Contact forces on a line: energy bounds for AAAABB with masses 1 : 3

Particles on a continuous line, at zero total momentum, have H = Σpᵢ²/2mᵢ − Σgᵢⱼ δ(xᵢ − xⱼ), with ħ = 1, masses m_A = 1 and m_B = 3, and couplings g_AA = 1, g_AB = 2 and g_BB = 0. Like particles are bosons. Bound the bottom E of the spectrum of AAAABB, and test its stability.

Bounds given as decimals are rounded outwards (lower ones down, upper ones up), and decimal values of ε down. Percentages come from the printed numbers.

Pairs. If the kinetic energy is shared out as Σaᵢⱼpᵢⱼ², with pᵢⱼ conjugate to xᵢ − xⱼ, each attractive pair contributes at least −g²/4a. With μ the reduced mass, the naive a = 1/(10μ) drops the pairs' overall motion, and Hall and Post's a = (mᵢ + mⱼ)/(2μΣm) does not. Their optimized version also mixes spectators' momenta into each pᵢⱼ (particles are numbered alphabetically). Percentages are gaps to the best upper bound, relative to its size.
The attractive pairs AA and AB get a = (1/5, 2/15) and E ≥ 6 × (−5/4) + 8 × (−15/2) = −135/2 (151%), or a = (1/5, 4/15) and E ≥ 6 × (−5/4) + 8 × (−15/4) = −75/2 (40%). With p₁₂ = (p₁ − p₂)/2 and p₁₅ = (p₁ − p₅)/2 − (19/92)(p₂ + p₃ + p₄) − (25/184)p₆, the shares can be a = (0.18664, 0.31387), rounded down, and E ≥ −33.53 (25%).

Orderings. Cut space into the orderings of the particles, and split each contact's g into shares y and y′ for the two orderings that meet there. In one ordering, give the particles numbers u that step up by y from left to right. Completing the squares |∂ᵢΨ + 2mᵢuᵢΨ|², with Σmu shifted to 0, absorbs those shares and leaves the energy ε = −2[Σmu² − (Σmu)²/Σm], so E ≥ min ε. One choice is y = g/2. Another is Barta's, 2mᵢuᵢ = −∂ᵢ ln ψ for ψ = exp(−Σκᵢⱼ|xᵢ − xⱼ|) with κ = μg, and then ε is ψ's local energy. Mirror images are counted together.
Here κ = 1/2 (AA), 3/2 (AB) and 0 (BB).
ordering | ε for y = g/2 | 2mu from ψ | its ε
AAAABB | −86/5 | −9/2, −7/2, −5/2, −3/2, 6, 6 | −65/2
AAABAB | −157/4 | −9/2, −7/2, −5/2, 3, 3/2, 6 | −28
AAABBA | −281/20 | −9/2, −7/2, −5/2, 3, 3, 9/2 | −65/2
AABAAB | −157/4 | −9/2, −7/2, 0, 1/2, 3/2, 6 | −47/2
AABABA | −157/4 | −9/2, −7/2, 0, 1/2, 3, 9/2 | −28
AABBAA | −13 | −9/2, −7/2, 0, 0, 7/2, 9/2 | −65/2
ABAAAB | −157/4 | −9/2, −3, −1/2, 1/2, 3/2, 6 | −19
ABAABA | −157/4 | −9/2, −3, −1/2, 1/2, 3, 9/2 | −47/2
BAAAAB | −157/4 | −6, −3/2, −1/2, 1/2, 3/2, 6 | −29/2
Halving is limited by AAABAB, where u = (0, 1/2, 1, 2, 3, 4) and E ≥ −2[281/4 − (45/2)²/10] = −157/4 (46%). Barta's choice is limited by AAAABB, and gives E ≥ −65/2 (21%).

Best shares. Maximizing min ε, with y + y′ ≥ g at each contact, is a convex problem, whose solution is rounded here. The last column compares its multipliers with the orderings' probabilities in the best one-term trial state, each rounded so that they add up to 1.
ordering | y | ε | probability
AAAABB | 0.5, 0.5, 0.5, 1.51, 0 | −27.02 | 0.084 / 0.072
AAABAB | 0.5, 0.5, 1.42, 0.49, 0.41 | −27.14 | 0.109 / 0.105
AAABBA | 0.5, 0.5, 1.55, 0, 1.59 | −27.12 | 0.185 / 0.171
AABAAB | 0.5, 1.36, 0.58, 0.5, 0.53 | −27.04 | 0.112 / 0.119
AABABA | 0.5, 1.45, 0.45, 0.43, 1.47 | −27.08 | 0.200 / 0.194
AABBAA | 0.5, 1.57, 0, 1.57, 0.5 | −27.00 | 0.115 / 0.105
ABAAAB | 1.32, 0.64, 0.5, 0.5, 0.61 | −27.00 | 0.089 / 0.110
ABAABA | 1.39, 0.55, 0.5, 0.55, 1.39 | −27.12 | 0.083 / 0.090
BAAAAB | 0.68, 0.5, 0.5, 0.5, 0.68 | −27.04 | 0.023 / 0.034
So E ≥ −27.14, and with six decimals in y, E ≥ −27.07 (0.74%, 0.07 s).

Upper bounds. The state exp(−Σ c × gap between neighbours) is continuous if each rate c depends only on the two groups that the gap separates, and an ordering then has weight Π1/c, as does its mirror image.
Barta's ψ has c = 9/2 (A|AAABB), 6 (B|AAAAB), 8 (AA|AABB), 15/2 (AB|AAAB), 12 (BB|AAAA), 21/2 (AAA|ABB) and 8 (AAB|AAB), and the weighted mean of its ε gives E ≤ −26.21. Rates (4.3, 7, 7.7, 8.3, 12, 10, 8.8) give −26.72, and a sum of six such terms gives −26.87 (10 s).

Result. The same method bounds the fragments, whose energies are the break-up thresholds. For the whole cluster, −27.07 ≤ E ≤ −26.87. The thresholds obey E(AAABB) ≥ −16.99, E(AAAAB) ≥ −13.00, E(AABB) + E(AA) ≥ −9.49 and E(AAAB) + E(AB) ≥ −9.25, and the rest are no lower than the last, so AAAABB is stable by at least 9.8.